Sums of squares for a spin-½ chain of period two with YXY, ZZZ, YY and Z terms

Each cell n ∈ ℤ has two spins ½, with Pauli matrices (Xₙ, Yₙ, Zₙ) and (X′ₙ, Y′ₙ, Z′ₙ), and

H = Σₙ [−Y′ₙXₙ₊₁Y′ₙ₊₁ − 0.5 ZₙZ′ₙZₙ₊₁ + YₙY′ₙ + Z′ₙ].

Bound the ground-state energy per cell, e, by writing H as a constant plus squares.

Bounds are rounded outwards (lower ones down, upper ones up), but values after ≈ are rounded to the nearest. Gaps come from the printed numbers, unless stated otherwise.

Term by term, e ≥ −3.5. Anticommuting terms do better: (−Y′₁X₂Y′₂ + Y₂Y′₂ + Z′₂)² = 3, which leaves −0.5Z₁Z′₁Z₂, so e ≥ −√3 − 0.5 ≥ −2.233.

A square A†A has a nonnegative mean, and a Pauli string's lies in [−1, 1]. Write ≃ for equality once summed over translates.
A = 7 + 3Y₂Y′₂ − 6Z₁Z′₁Z₂ has A†A = 94 + 42Y₂Y′₂ − 84Z₁Z′₁Z₂ ≃ 94 + 42Y₁Y′₁ − 84Z₁Z′₁Z₂.
B = 6 + 4Z′₂ + 3Y₂Y′₂ − 4Y′₁X₂Y′₂ has B†B = 77 + 48Z′₂ + 36Y₂Y′₂ − 48Y′₁X₂Y′₂ ≃ 77 + 48Z′₁ + 36Y₁Y′₁ − 48Y′₁X₂Y′₂.
The summand of H is then ≃ (1/168) A†A + (1/48) B†B − 727/336, so e ≥ −727/336 ≈ −2.1637.

Matrix-product states of bond dimension χ give e ≤ −2.061 (χ = 2) and −2.064 (χ = 4 to 32). From its unrounded means, the best has ⟨A†A⟩ = 2.3 and ⟨B†B⟩ = 4.1. With their weights these contribute 0.014 + 0.085 = 0.099, which up to rounding is its excess over −727/336. The best product state found has −1.647, which puts the correlation energy at about 0.417. Gaps to −2.064 below are fractions of that.

A semidefinite program finds the best squares built from all strings, of limited length, in a window of sites (ordered 1, 1′, 2, …), with leftover terms of H bounded by their size:

most factors | most sites spanned | window | strings | e ≥ | gap | time
1 | 1 | 4 | 13 | −2.915 | 204% | 0.01 s
1 | 1 | 12 | 37 | −2.915 | 204% | 0.02 s
2 | 2 | 4 | 40 | −2.160 | 23% | 0.02 s
2 | 2 | 10 | 112 | −2.111 | 11% | 0.1 s
2 | 3 | 6 | 100 | −2.102 | 9.1% | 0.09 s
3 | 3 | 4 | 112 | −2.160 | 23% | 0.06 s
3 | 3 | 6 | 208 | −2.100 | 8.6% | 0.5 s
2 | 3 | 10 | 184 | −2.096 | 7.7% | 0.8 s
3 | 4 | 6 | 397 | −2.100 | 8.6% | 3 s

So −2.096 ≤ e ≤ −2.064. The lower bound comes from the row (2, 3, 10), by a separate certificate that is not printed. The row (2, 3, 6) falls from −2.102 to −2.103 when the squares may not use Zₙ anywhere, −2.103 without Y′ₙ, −2.103 without YₙY′ₙ, −2.103 without ZₙY′ₙ, −2.103 without ZₙX′ₙ, −2.103 without Y′ₙYₙ₊₁ and −2.103 without Y′ₙZₙ₊₁. Dropping XₙY′ₙ alone widens its unrounded gap by under 2%. Other strings, which it uses no more than these, were not tested.

uncertified mean | best row's optimum | trial state
Y′ₙXₙ₊₁Y′ₙ₊₁ | 0.586 | 0.564
ZₙZ′ₙZₙ₊₁ | 0.862 | 0.831
YₙY′ₙ | −0.491 | −0.521
Z′ₙ | −0.587 | −0.564